How small can Th³¹⁺ be?

The thorium ion Th³¹⁺ has 59 electrons and a fixed nucleus, with H = Σᵢ(−½∇ᵢ² − 90/rᵢ) + W (continuum, nonrelativistic, atomic units), where W sums 1/rᵢⱼ over 1711 pairs. What do bounds on energies prove about ⟨Σrᵢ⟩, ⟨Σrᵢ²⟩ and ⟨Σ1/rᵢ²⟩ in an exact ground state, of energy E?

Bounds are rounded outwards (lower ones down, upper ones up), as are the two percentages that pin ⟨Σ1/rᵢ²⟩. The gap and percentages come from the printed numbers.

The Hartree–Fock determinant [Kr] 4d¹⁰ 4f¹³ ²F° gives E ≤ −23923. So for an observable A and any number t, a lower bound L on H + tA gives, in the ground state, t⟨A⟩ ≥ L − E ≥ L + 23923. Smearing the 59 electrons to Gaussians of width s lowers their repulsion, and their difference from a screening charge (charges q shaped like exp(−r²/a²)) has a positive Coulomb energy. Dropping that square gives Onsager's inequality W ≥ Σᵢu(rᵢ) − D, with u(r) = maxₛ[Σq erf(r/√(a² + s²))/r − 1/(√(2π)s)] and D = ΣΣqq′/√(π(a² + a′²)). That leaves independent electrons, whose lowest levels we add up. At t = 0, (q, a) = (1.6, 0.016), (6.2, 0.046), (15.6, 0.12), (35.2, 0.3) gives D ≤ 7106.22 (the unrounded sum of self-energies near 63.8, 333, 809, 1648 and cross terms near 230, 233, 212, 849, 811, 1918). At a few radii, with one term for each Gaussian and the smeared electron's self-energy last, adding the terms as rounded:

r | best s | u(r) | screened charge 90 − ru
0.01 | 0.012 | 83 + 145 + 146 + 132 − 33 = 473 | 85.3
0.02 | 0.014 | 65 + 138 + 144 + 132 − 28 = 451 | 81.0
0.05 | 0.023 | 31.6 + 103.0 + 136.4 + 130.8 − 17.3 = 384.5 | 70.8
0.1 | 0.037 | 16.0 + 61.0 + 115.4 + 126.8 − 10.8 = 308.4 | 59.2
0.2 | 0.061 | 8.0 + 31.0 + 75.2 + 113.4 − 6.5 = 221.1 | 45.8
0.5 | 0.15 | 3.20 + 12.40 + 31.19 + 67.93 − 2.66 = 112.06 | 34.0
1 | 0.39 | 1.60 + 6.20 + 15.59 + 35.06 − 1.02 = 57.43 | 32.6

Lower bounds on the filled levels of −½∇² − 90/r + u are 1s² −3592.67, 2s² −654.59, 2p⁶ −635.95, 3s² −190.70, 3p⁶ −181.31, 3d¹⁰ −163.39, 4s² −72.30, 4p⁶ −67.87, 4d¹⁰ −59.51, 4f¹³ −47.88, so E ≥ −17182.74 − 7106.22 ≥ −24289. That gap, 366 or 1.5% of the upper bound's size, gets divided by t, so t can't be small, while a large t distorts the atom.

The virial theorem puts the kinetic energy at T ≤ 24289. Hardy's inequality gives ⟨Σ1/rᵢ²⟩ ≤ 8T ≤ 194312. Filling oscillator shells, 2 × 1.5 + 6 × 2.5 + 12 × 3.5 + 20 × 4.5 + 19 × 5.5 = 254.5, gives ⟨Σrᵢ²⟩ ≥ 254.5²/2T ≥ 1.33. Filling hydrogenic ones gives ⟨Σ1/rᵢ⟩ ≤ 2√((2/2 + 8/8 + 18/18 + 31/32)T) ≤ 621, so ⟨Σrᵢ⟩ ≥ 59²/621 ≥ 5.6. Adding tA to the one-electron potential, and refitting the screening, gives, around the best t:

A | t | L | ⟨A⟩
Σ1/rᵢ² | −0.015 | −24979 | ≤ 70400
Σ1/rᵢ² | −0.03 | −25775 | ≤ 61734
Σ1/rᵢ² | −0.07 | −28778 | ≤ 69358
Σ1/rᵢ² | 0.02 | −23495 | ≥ 21400
Σ1/rᵢ² | 0.05 | −22498 | ≥ 28500
Σ1/rᵢ² | 0.1 | −21182 | ≥ 27410
Σrᵢ | 150 | −22338 | ≥ 10.5
Σrᵢ | 300 | −20574 | ≥ 11.1
Σrᵢ | 700 | −16338 | ≥ 10.8
Σrᵢ² | 300 | −23140 | ≥ 2.61
Σrᵢ² | 700 | −21954 | ≥ 2.81
Σrᵢ² | 1500 | −20027 | ≥ 2.59

With the term 700r², (q, a) = (1.5, 0.015), (4.8, 0.041), (12.5, 0.096), (40.4, 0.22) gives D ≤ 8607.31 and, per electron, the lower bounds 1s² −3542.36, 2s² −607.86, 2p⁶ −588.87, 3s² −139.02, 3p⁶ −130.50, 3d¹⁰ −114.68, 4s² 16.96, 4p⁶ 19.57, 4d¹⁰ 23.13, 4f¹³ 24.06, so H + tA ≥ −13346.08 − 8607.31 ≥ −21954. Hence ⟨Σrᵢ²⟩ ≥ (−21954 + 23923)/700 ≥ 2.81.

With the term 300r, (q, a) = (1.7, 0.016), (5, 0.043), (13.5, 0.1), (38.9, 0.23) gives D ≤ 8444.60 and, per electron, the lower bounds 1s² −3540.94, 2s² −594.71, 2p⁶ −577.89, 3s² −114.22, 3p⁶ −106.46, 3d¹⁰ −92.28, 4s² 36.44, 4p⁶ 39.57, 4d¹⁰ 44.64, 4f¹³ 49.43, so H + tA ≥ −12129.35 − 8444.60 ≥ −20574. Hence ⟨Σrᵢ⟩ ≥ (−20574 + 23923)/300 ≥ 11.1.

The term −0.03/r² lowers the effective l of s states to √(¼ − 0.06) − ½ = −0.064. Then (q, a) = (1.7, 0.015), (5.3, 0.043), (15.8, 0.11), (36.1, 0.3) gives D ≤ 7229.29 and, per electron, the lower bounds 1s² −4150.75, 2s² −711.63, 2p⁶ −649.53, 3s² −203.38, 3p⁶ −183.91, 3d¹⁰ −163.88, 4s² −75.54, 4p⁶ −68.28, 4d¹⁰ −59.38, 4f¹³ −47.64, so H + tA ≥ −18544.84 − 7229.29 ≥ −25775. Hence ⟨Σ1/rᵢ²⟩ ≤ (−25775 + 23923)/(−0.03) ≤ 61734.

For comparison, per electron in the determinant's (not canonical) orbitals:

subshell | ⟨1/r²⟩ | ⟨r⟩ | ⟨r²⟩
1s | 16034 | 0.0168 | 0.000377
2s | 1817 | 0.0703 | 0.00579
2p | 607 | 0.0593 | 0.00425
3s | 426 | 0.175 | 0.0349
3p | 143 | 0.166 | 0.0318
3d | 83.5 | 0.144 | 0.0241
4s | 118 | 0.369 | 0.153
4p | 39.4 | 0.369 | 0.153
4d | 22.2 | 0.363 | 0.151
4f | 13.8 | 0.345 | 0.137
sum over all 59 | 42763 | 14.4 | 5.05

So ⟨Σ1/rᵢ²⟩, of which 1s supplies 75%, is pinned between 66% and 145% of the determinant's value. The bound on ⟨Σrᵢ⟩ reaches 77% (from T alone, 39%), and that on ⟨Σrᵢ²⟩, of which 4f supplies 35%, reaches 56% (from T alone, 26%). Neither gets an upper bound, since for t < 0 the energy is unbounded below.